Frustrating spins 1/2 on a chain of three edge-sharing tetrahedra

All 8 sites have spin s = 1/2. H = Σ J Sᵢ·Sⱼ over 16 bonds:
J = 1 on 1–3, 2–3, 3–4, 3–6, 4–5, 5–6, 5–7, 5–8
J = x on 1–2, 1–4, 2–4, 3–5, 4–6, 6–7, 6–8, 7–8
As x rises from 0, bound the first point x* at which the ground state's total spin changes.

Bounds are rounded outwards (lower ones down, upper ones up), and the intercepts and slopes of the states' lines are rounded up. Percentages come from the printed bounds.

Write H = A + xB. For x ≤ 0, Lieb–Mattis applies to the sublattices {1,2,4,6,7,8} and {3,5}, of spins 6×1/2 = 3 and 2×1/2 = 1, so S = 2. Let E be the lowest energy with S = 2, and F that of the other 4 sectors. Certified diagonalization (<0.1 s) gives, at x = 0:
S | multiplets | energy ≥ | slope ⟨B⟩ ≤
0 | 14 | −2.351 | 0.645
1 | 28 | −2.689 | 1.276
2 | 20 | −2.957 | 1.861
3 | 7 | −0.781 | 1.917
4 | 1 | 1.999 | 2.001

Split B into solvable pieces, with S(…) summing spins:
  0.5 S(1,2,4)² ≥ 0.5×(1/2)×(3/2) = 0.375; likewise S(6,7,8)²
  S₃·S₅ ≥ −(1/2)×(1/2 + 1) = −0.75
  S₄·S₆ ≥ −(1/2)×(1/2 + 1) = −0.75
Subtract the squares' s(s+1) terms, 3×0.75 = 2.25. So B ≥ 2×0.375 − 0.75 − 0.75 − 2.25 = −3. By Weyl, F ≥ −2.689 − 3x while E's state at x = 0 gives E ≤ −2.956 + 1.861x, so x* ≥ 0.267/4.861 ≥ 0.0549.

E and F are concave, so they lie above their chords and below their states' lines ⟨A⟩ + x⟨B⟩. The spin holds while one of E's lines is under F's chords, and has changed once one of F's lines is under E's chords. A coarse scan first finds the spin changed at x = 0.5, so start there.
x = 0.5: E ≥ −2.063 with line −2.885 + 1.646x, and F ≥ −2.797 (S = 0) with line −2.027 − 1.536x.
  −2.956 + 1.861x minus F's chord is −0.267 at 0 and 0.7715 at 0.5, so x* ≥ 0.5×0.267/1.0385 ≥ 0.12.
  −2.027 − 1.536x minus E's chord is 0.93 at 0 and −0.732 at 0.5, so x* ≤ 0.5×0.93/1.662 ≤ 0.28.
x = 0.2: E ≥ −2.589 with line −2.951 + 1.82x, and F ≥ −2.493 (S = 1) with line −2.604 + 0.561x.
  [0, 0.2] is safe: at worst, at 0.2, −2.587 < −2.493.
  −2.951 + 1.82x minus F's chord is −0.094 at 0.2 and 0.756 at 0.5, so x* ≥ 0.2 + 0.3×0.094/0.85 ≥ 0.233.
  −2.027 − 1.536x minus E's chord is 0.2548 at 0.2 and −0.732 at 0.5, so x* ≤ 0.2 + 0.3×0.2548/0.9868 ≤ 0.278.
x = 0.3: E ≥ −2.408 with line −2.943 + 1.786x, and F ≥ −2.512 (S = 0) with line −2.13 − 1.269x.
  −2.943 + 1.786x minus F's chord is −0.0928 at 0.2 and 0.1048 at 0.3, so x* ≥ 0.2 + 0.1×0.0928/0.1976 ≥ 0.246.
  −2.13 − 1.269x minus E's chord is 0.2052 at 0.2 and −0.1027 at 0.3, so x* ≤ 0.2 + 0.1×0.2052/0.3079 ≤ 0.267.
x = 0.26: E ≥ −2.4796 with line −2.9477 + 1.8007x, and F ≥ −2.4689 (S = 1) with line −2.528 + 0.2278x.
  [0.2, 0.26] is safe: at worst, at 0.26, −2.479 < −2.469.
  −2.9477 + 1.8007x minus F's chord is −0.010618 at 0.26 and 0.10451 at 0.3, so x* ≥ 0.26 + 0.04×0.010618/0.115128 ≥ 0.2636.
  −2.13 − 1.269x minus E's chord is 0.01966 at 0.26 and −0.1027 at 0.3, so x* ≤ 0.26 + 0.04×0.01966/0.12236 ≤ 0.2665.
x = 0.268: E ≥ −2.4652 with line −2.9469 + 1.7979x, and F ≥ −2.4723 (S = 0) with line −2.1516 − 1.1964x.
  −2.9477 + 1.8007x minus F's chord is −0.010618 at 0.26 and 0.0071876 at 0.268, so x* ≥ 0.26 + 0.008×0.010618/0.0178056 ≥ 0.2647.
  −2.1516 − 1.1964x minus E's chord is 0.016936 at 0.26 and −0.0070352 at 0.268, so x* ≤ 0.26 + 0.008×0.016936/0.0239712 ≤ 0.2657.
x = 0.265: E ≥ −2.4706 with line −2.9472 + 1.7989x, and F ≥ −2.4687 (S = 0) with line −2.1536 − 1.1887x.
  [0.26, 0.265] is safe: at worst, at 0.265, −2.470 < −2.469.
  −2.9477 + 1.8007x minus F's chord is −0.0018145 at 0.265 and 0.0071876 at 0.268, so x* ≥ 0.265 + 0.003×0.0018145/0.0090021 ≥ 0.2656.

So 0.2656 ≤ x* ≤ 0.2657. The width is 0.038% of the lower end, and Weyl's bound reached 21% of that end. To first order in x, S = 1 would cross at (−2.689 + 2.957)/(1.861 − 1.276) ≈ 0.458. Classical spins start to cant near 0.268. Further diagonalization finds a ground state with S = 0 at x = 0.267, 0.5, 1, 1.5, 2, 3, 5 and 10.